A heptomino in the magnetic field B = 3

· · ■ ·
■ ■ ■ ■
■ ■ · ·

These unit squares have the origin at the picture's lower left corner. Bound the lowest eigenvalue λ₁ of the continuum (−i∇ − A)², with curl A = B and hard walls.

Bounds, including that on |A|, are rounded outwards (lower ones down, upper ones up). Percentages come from the printed bounds.

The flux is 3×7/2π = 3.34 quanta. Take A = B(0.1x − 0.6y + 0.6, 0.4x − 0.1y − 0.6).

hull corner | A/B | squared
(0, 2) | (−0.6, −0.8) | 1
(0, 0) | (0.6, −0.6) | 0.72
(2, 0) | (0.8, 0.2) | 0.68
(4, 1) | (0.4, 0.9) | 0.97
(4, 2) | (−0.2, 0.8) | 0.68
(3, 3) | (−0.9, 0.3) | 0.9
(2, 3) | (−1, −0.1) | 1.01

So |A| ≤ 1.01B, and by the triangle inequality no √λₙ moves faster than 1.01 per unit of B. If the bound so carried for level n exceeds Ritz value n − 1, Lehmann–Goerisch restores tight lower bounds below n. Each step thus spends at least one level. At B = 0, where Lehmann–Goerisch starts the chain from Liu's bound on a higher level, 4.6700 ≤ λ₁ ≤ 4.6702. Each row carries one bound to the next field, checks it against the Ritz value below it, and encloses λ₁ there.

at the old B | new B | carried bound | Ritz | λ₁
λ₂₅ ≥ 59.13 | 0.08 | (√59.13 − 0.0808)² ≥ 57.89 | λ₂₄ ≤ 56.96 | 4.670 to 4.671
λ₂₄ ≥ 56.56 | 0.28 | (√56.56 − 0.202)² ≥ 53.56 | λ₂₃ ≤ 52.87 | 4.675 to 4.676
λ₂₃ ≥ 52.38 | 0.44 | (√52.38 − 0.1616)² ≥ 50.06 | λ₂₂ ≤ 49.60 | 4.683 to 4.684
λ₂₁ ≥ 49.11 | 0.54 | (√49.11 − 0.101)² ≥ 47.70 | λ₂₀ ≤ 47.36 | 4.689 to 4.690
λ₂₀ ≥ 47.07 | 0.62 | (√47.07 − 0.0808)² ≥ 45.96 | λ₁₉ ≤ 45.65 | 4.695 to 4.697
λ₁₉ ≥ 45.42 | 0.7 | (√45.42 − 0.0808)² ≥ 44.33 | λ₁₈ ≤ 44.01 | 4.702 to 4.704
λ₁₈ ≥ 43.75 | 0.78 | (√43.75 − 0.0808)² ≥ 42.68 | λ₁₇ ≤ 42.32 | 4.710 to 4.712
λ₁₆ ≥ 41.67 | 0.94 | (√41.67 − 0.1616)² ≥ 39.60 | λ₁₅ ≤ 39.09 | 4.729 to 4.730
λ₁₄ ≥ 38.07 | 1.32 | (√38.07 − 0.3838)² ≥ 33.48 | λ₁₃ ≤ 33.25 | 4.786 to 4.788
λ₁₃ ≥ 33.10 | 1.56 | (√33.10 − 0.2424)² ≥ 30.36 | λ₁₂ ≤ 30.23 | 4.832 to 4.834
λ₁₂ ≥ 29.93 | 1.66 | (√29.93 − 0.101)² ≥ 28.83 | λ₁₁ ≤ 28.59 | 4.854 to 4.855
λ₁₁ ≥ 28.45 | 1.8 | (√28.45 − 0.1414)² ≥ 26.96 | λ₁₀ ≤ 26.62 | 4.886 to 4.887
λ₁₀ ≥ 26.51 | 1.84 | (√26.51 − 0.0404)² ≥ 26.09 | λ₉ ≤ 25.82 | 4.896 to 4.897
λ₉ ≥ 25.78 | 2.16 | (√25.78 − 0.3232)² ≥ 22.60 | λ₈ ≤ 22.50 | 4.980 to 4.982
λ₈ ≥ 22.35 | 2.54 | (√22.35 − 0.3838)² ≥ 18.86 | λ₇ ≤ 18.62 | 5.098 to 5.099
λ₇ ≥ 18.60 | 2.8 | (√18.60 − 0.2626)² ≥ 16.40 | λ₆ ≤ 16.27 | 5.188 to 5.190
λ₆ ≥ 16.23 | 2.9 | (√16.23 − 0.101)² ≥ 15.42 | λ₅ ≤ 15.34 | 5.225 to 5.227
λ₅ ≥ 15.28 | 3 | (√15.28 − 0.101)² ≥ 14.50 | λ₄ ≤ 13.93 | 5.26422 to 5.26450

After 18 steps with 1501 quintic functions (7.1 s), 5.26422 ≤ λ₁ ≤ 5.26450, a width of 0.047% of the magnetic shift, which is about 5.26450 − 4.6700 = 0.5945. Also 8.247 ≤ λ₂ ≤ 8.251 and 10.07 ≤ λ₃ ≤ 10.09. The Landau bound λ₁ ≥ B reaches 57% of λ₁, and the diamagnetic bound, which is the field-free 4.6700, reaches 89%. Uncertified, the field-free state has the position covariance C ≈ [0.182, 0.029; 0.029, 0.138], so its shift B² det C/tr C ≈ 0.683 in the best linear gauge is 1.15 times the true one.